Sturmian bounds for Li₃H₄¹²⁺ as a piece of the diamond lattice

Nuclei 1–7, of charges 3, 3, 1, 1, 1, 3, 1, are fixed at (0,4,1), (1,1,2), (1,3,0), (2,0,3), (2,2,1), (3,3,2) and (4,2,3), in units of 1/√3. An electron in ℝ³, at distances r₁, …, r₇ from them, has H = −½Δ − 3/r₁ − 3/r₂ − 1/r₃ − 1/r₄ − 1/r₅ − 3/r₆ − 1/r₇ in atomic units. We enclose its ground energy E.

Bounds are rounded outwards (lower ones down, upper ones up), and the ratios Mv/v up for E's lower bound and down for its upper one. Gaps and percentages of −E come from the printed bounds.

The point group Cs makes the sites within {2,6} and {4,7} equivalent. The table gives the distances Rᵢⱼ, the potential of the other charges Zⱼ, and ⟨H⟩ (rounded up) in each nucleus's own 1s orbital. Distances, overlaps and matrices are shown rounded, but used unrounded.
site | to 1 | to 2 | to 3 | to 4 | to 5 | to 6 | to 7 | Σ Zⱼ/Rᵢⱼ | 1s energy
1 | 0 | 1.91 | 1 | 2.83 | 1.63 | 1.91 | 2.83 | 5.45 | −9.94
2 | 1.91 | 0 | 1.63 | 1 | 1 | 1.63 | 1.91 | 6.54 | −11.0
3 | 1 | 1.63 | 0 | 2.52 | 1 | 1.63 | 2.52 | 8.47 | −7.49
4 | 2.83 | 1 | 2.52 | 0 | 1.63 | 1.91 | 1.63 | 7.25 | −6.69
5 | 1.63 | 1 | 1 | 1.63 | 0 | 1 | 1.63 | 10.1 | −8.35
Site 2 gives E ≤ −11.0, and merging all 13 units of charge gives E ≥ −84.5.

In the inner product of −½Δ + k²/2, k/rᵢ = Σₙ Pᵢₙ/n, where Pᵢₙ projects on the n² Sturmians of shell n about site i (hydrogen orbitals, all with exponent k). So H ≥ −k²/2 exactly when K = Σ ZᵢPᵢₙ/n is at most k (Birman–Schwinger). Past shell N, replacing 1/n by 1/(N+1) raises K and gives a lower bound on E, while replacing it by 0 gives an upper bound. As Σₙ Pᵢₙ = 1, either leaves a finite matrix.

For N = 1, K ≤ 6.5 + ½Σ ZᵢPᵢ₁, and that sum's nonzero eigenvalues are those of Mᵢⱼ = S(Rᵢⱼ)Zⱼ, with the overlap S(R) = (1+kR)e^(−kR). For a positive v, the top one lies between the least and greatest (Mv)ᵢ/vᵢ (Collatz–Wielandt). At k = 8.1, S(1) = 0.0028 and the rest are under 0.0005. With v = 1 the greatest ratio is 3.006. So K ≤ 6.5 + 3.006/2 ≤ 8.1, and E ≥ −32.805.
For the upper bound, K ≥ Σ ZᵢPᵢ₁. At k = 3.2, S(1) = 0.171, S(1.63) = 0.033, S(1.91) = 0.016, S(2.52) = 0.0029 and S(2.83) = 0.0012. Here are M, with its columns summed over equivalent sites, and a v:
M | 1 | 2,6 | 3 | 4,7 | 5 | v | Mv/v
1 | 3 | 0.093 | 0.171 | 0.002 | 0.033 | 2 | 3.353
2 | 0.047 | 3.100 | 0.033 | 0.187 | 0.171 | 5 | 3.231
3 | 0.514 | 0.201 | 1 | 0.006 | 0.171 | 1 | 3.379
4 | 0.004 | 0.560 | 0.003 | 1.033 | 0.033 | 1 | 3.911
5 | 0.100 | 1.027 | 0.171 | 0.067 | 1 | 2 | 3.787
So K reaches 3.231 ≥ 3.2, and E ≤ −5.12.

More shells, with k tuned, give these bounds in interval arithmetic. Only functions invariant under Cs are needed, as the ground state is positive.
N | functions | tail 13/(N+1) | lower | upper | gap/(−E) | time
1 | 5 | 13/2 | −32.1 | −5.2 | 235% | 50 ms
2 | 22 | 13/3 | −20.1 | −6.5 | 119% | 50 ms
3 | 58 | 13/4 | −15.4 | −8.3 | 62% | 50 ms
4 | 120 | 13/5 | −13.2 | −9.7 | 31% | 80 ms
6 | 350 | 13/7 | −11.94 | −11.09 | 7.4% | 0.2 s
8 | 768 | 13/9 | −11.71 | −11.34 | 3.2% | 1.6 s
11 | 1870 | 13/12 | −11.62 | −11.47 | 1.3% | 10 s
From N = 6 to 11 the gap falls like N^−2.9. The upper bound passes site 2's −11.0 by N = 6. An uncertified Ritz calculation in 364 Gaussians gives −11.56.

A cut only misprices the weight beyond it. Here, uncertified, are the N = 11 trial state's weights ⟨Pᵢₙ⟩ in percent, the Gaussians' ⟨1/rᵢ⟩ = −∂E/∂Zᵢ, and the same derivative of the N = 2 lower bound.
site | n=1 | 2 | 3 | 4 | 5 | 6 | 7 | n>7 | ⟨1/rᵢ⟩ | at N=2
1 | 1.1 | 1.6 | 5.1 | 14.7 | 26.5 | 24.0 | 9.4 | 17.6 | 0.596 | 2.16
2 | 31.7 | 16.0 | 12.6 | 13.8 | 11.8 | 5.7 | 2.6 | 5.8 | 1.64 | 4.17
3 | 0.9 | 4.6 | 14.2 | 26.0 | 25.6 | 11.7 | 5.3 | 11.7 | 0.707 | 2.10
4 | 0.8 | 5.7 | 18.5 | 25.9 | 18.9 | 13.0 | 6.6 | 10.6 | 0.740 | 2.11
5 | 11.0 | 27.5 | 30.5 | 18.0 | 6.1 | 2.1 | 1.1 | 3.7 | 1.25 | 2.11
So ⟨−½Δ⟩ ≈ −11.56 + 3×0.596 + 6×1.64 + 0.707 + 2×0.740 + 1.25 ≈ 3.5. Cutting only some sites from 8 shells to 2 drops the lower bound from −11.71 to −15.46 for {2,6} (33% of −E), −13.63 for {1} (17%), −12.58 for {4,7} (7.6%), −12.17 for {3} (4.0%) and −11.91 for {5} (1.7%).

Changing the charge of {5}, at N = 8:
charge | E
0.25 | [−10.84, −10.43]
0.5 | [−11.12, −10.73]
0.75 | [−11.41, −11.03]
1 | [−11.71, −11.34]
1.25 | [−12.03, −11.67]
1.5 | [−12.36, −12.02]
E is concave in it, with slope −⟨1/r₅⟩. So the chords from 1 to 0.25 and 1.5 prove 0.66 ≤ ⟨1/r₅⟩ ≤ 2.04.